Gap of a valence-bond solid of spin 3

An infinite chain repeats the sites A, B, of spins 3, 3. H = Σhᵢ has P(6) on AB and 2P(2) + 3P(3) + 3P(4) + 3P(5) + P(6) on BA, where P(J) projects two neighbours on total spin J. Bound the bulk gap Δ.

All bounds are rounded outwards (lower ones down, upper ones up). The percentage width comes from the printed bounds, as does the factor after “at least”, which is rounded down.

The ground state Ω has n = 1, 5 spin-½ singlets on AB, BA, which caps J at 5, 1, and is unique by the AKLT argument. With x = Sᵢ·Sᵢ₊₁:
AB: J = 0, 1, 2, 3, 4, 5, 6 has x = −12, −11, −9, −6, −2, 3, 9, so h = (x + 12)(x + 11)(x + 9)(x + 6)(x + 2)(x − 3)/7484400
BA: J = 0, 1, 2, 3, 4, 5, 6 has x = −12, −11, −9, −6, −2, 3, 9, so h = (x + 12)(x + 11)(109x⁴ − 751x³ − 2442x² − 7974x + 110808)/3742200

Upper bounds. The single mode ΣuᵢSᵢᶻΩ is orthogonal to Ω. Sᵢᶻ raises a bond's total spin J by at most 1, so the bond costs K|uᵢ − uᵢ₊₁|², with K the product of the top J's probability, the mean squared matrix element and the first penalty. Correlations are ⟨SᵢᶻSⱼᶻ⟩ = (Sᵢ+1)(Sⱼ+1)/3 times −n/(n+2) for each bond between.
bond | J: probability | squared element | K | −n/(n+2)
AB | 0: 1/21, 1: 20/147, 2: 10/49, 3: 5/21, 4: 11/49, 5: 22/147 | 5 → 6: 13/22 | 13/147 | −1/3
BA | 0: 3/7, 1: 4/7 | 1 → 2: 5/2 | 20/7 | −5/7
For uᵢ = (−1)ⁱ a cell has energy 1732/147 and squared norm 88/3, so Δ ≤ 433/1078. Optimizing a plane wave that alters Ω's matrix-product tensors on 1, 2 sites (16, 184 parameters, 0.1 s) gives Δ ≤ 0.174, 0.143 at a phase per cell of 0. On 1 site, waves with Sᶻ = 0, 1, 2 give 0.174, 0.174, 0.936.

On three sites the penalized spins of the two bonds overlap by 6j symbols. The lowest sectors of h₁ + h₂ with several states in which both bonds can be penalized:
sites | total spin | bond spins | overlaps | least nonzero level
ABA | 3 | 6 × 2,3,4,5,6 | [[5√65/84,√91/42,3√13/154,√143/924,1/924]] | 0.6001
ABA | 4 | 6 × 2,3,4,5,6 | [[√65/12,√1001/66,√195/66,√55/132,1/132]] | (E − 3)²(8712E⁴ − 60984E³ + 132980E² − 94866E + 14157) = 0, E = 0.2006
ABA | 5 | 6 × 2,3,4,5,6 | [[√1430/66,√2002/66,3√10/22,√110/66,1/33]] | (E − 3)²(2178E³ − 15246E² + 31211E − 18147) = 0, E = 1.001
ABA | 6 | 6 × 3,4,5,6 | [[√462/33,3√6/11,2√33/33,1/11]] | (E − 3)²(121E² − 605E + 486) = 0, E = (55 − √1081)/22
ABA | 7 | 6 × 4,5,6 | [[2√17/11,√187/22,5/22]] | (E − 3)(242E² − 1210E + 993) = 0, E = (55 − √1039)/22
ABA | 8 | 6 × 5,6 | [[√3/2,1/2]] | 2E² − 10E + 9 = 0, E = (5 − √7)/2
BAB has the same least levels as ABA.
Over all sectors, listed or not, the nonzero levels are at least 0.2005 on ABA and BAB. As H² ≥ Σ(hᵢ + hᵢ₊₁)² − Σhᵢ², and h² is at most its largest weight times h, H² ≥ γH holds with γ, set by BA, equal to 0.2005 + 0.2005 − 3, which is not positive.

Lower bounds. Let εₘ be the least nonzero level of m consecutive terms with open ends. Terms more than 1 apart commute, so their products are ≥ 0, and ‖h‖ ≤ 3. Squaring the block and adding its translates, as Knabe did, then gives Δ ≥ (mεₘ − 3)/(m − 1), which no length below makes positive. More flexibly, a semidefinite program makes Σᵢⱼhᵢhⱼ/(m − |i − j|) − γΣhᵢ/m + Y⊗1 − 1⊗Y ≥ 0 on the block, where Y acts on the excited states of m − 1 terms, within each total spin. Over all translates Y cancels and only distant products are missing, so H² ≥ γH and Δ ≥ γ.
m | largest matrix | εₘ ≥ | its total spin and sites | unknowns in Y | γ | seconds
2 | 7 | 0.2005 | 4, ABA | 6 | fails (≈ −1.0) | 0.06
3 | 33 | 0.1732 | 1, BABA | 188 | fails (≈ −0.016) | 0.3
4 | 189 | 0.1686 | 4, ABABA | 5778 | 0.122 | 46

What mattered at m = 4. Each version of that inequality is limited by a worst block state (uncertified), whose products at distance 0, 1, … add up to about the best γ, in units of its energy. With Y = 0 it has 20, 30, 30, 20% of its energy on successive terms (averaged over degenerate states), whereas Y forces equal shares, on average over where the block starts.
version | % of its energy in the leading parts of h | products by distance | γ
Y = 0 | AB(6): 67, BA(2): 27, BA(3): 5, BA(4): 1, the rest: <1 | 1.388, −1.733, 0.205, 0.004 | none
no products beyond distance 1 | AB(6): 66, BA(2): 25, BA(3): 8, BA(4): 1, the rest: <1 | 1.425, −1.750 | none
full | AB(6): 72, BA(2): 24, BA(3): 4, the rest: <1 | 1.316, −1.433, 0.234, 0.006 | 0.122

So 0.122 ≤ Δ ≤ 0.143, a width of 15% of the upper bound. The bound from the best explicit u above is too high by a factor of at least 2.8.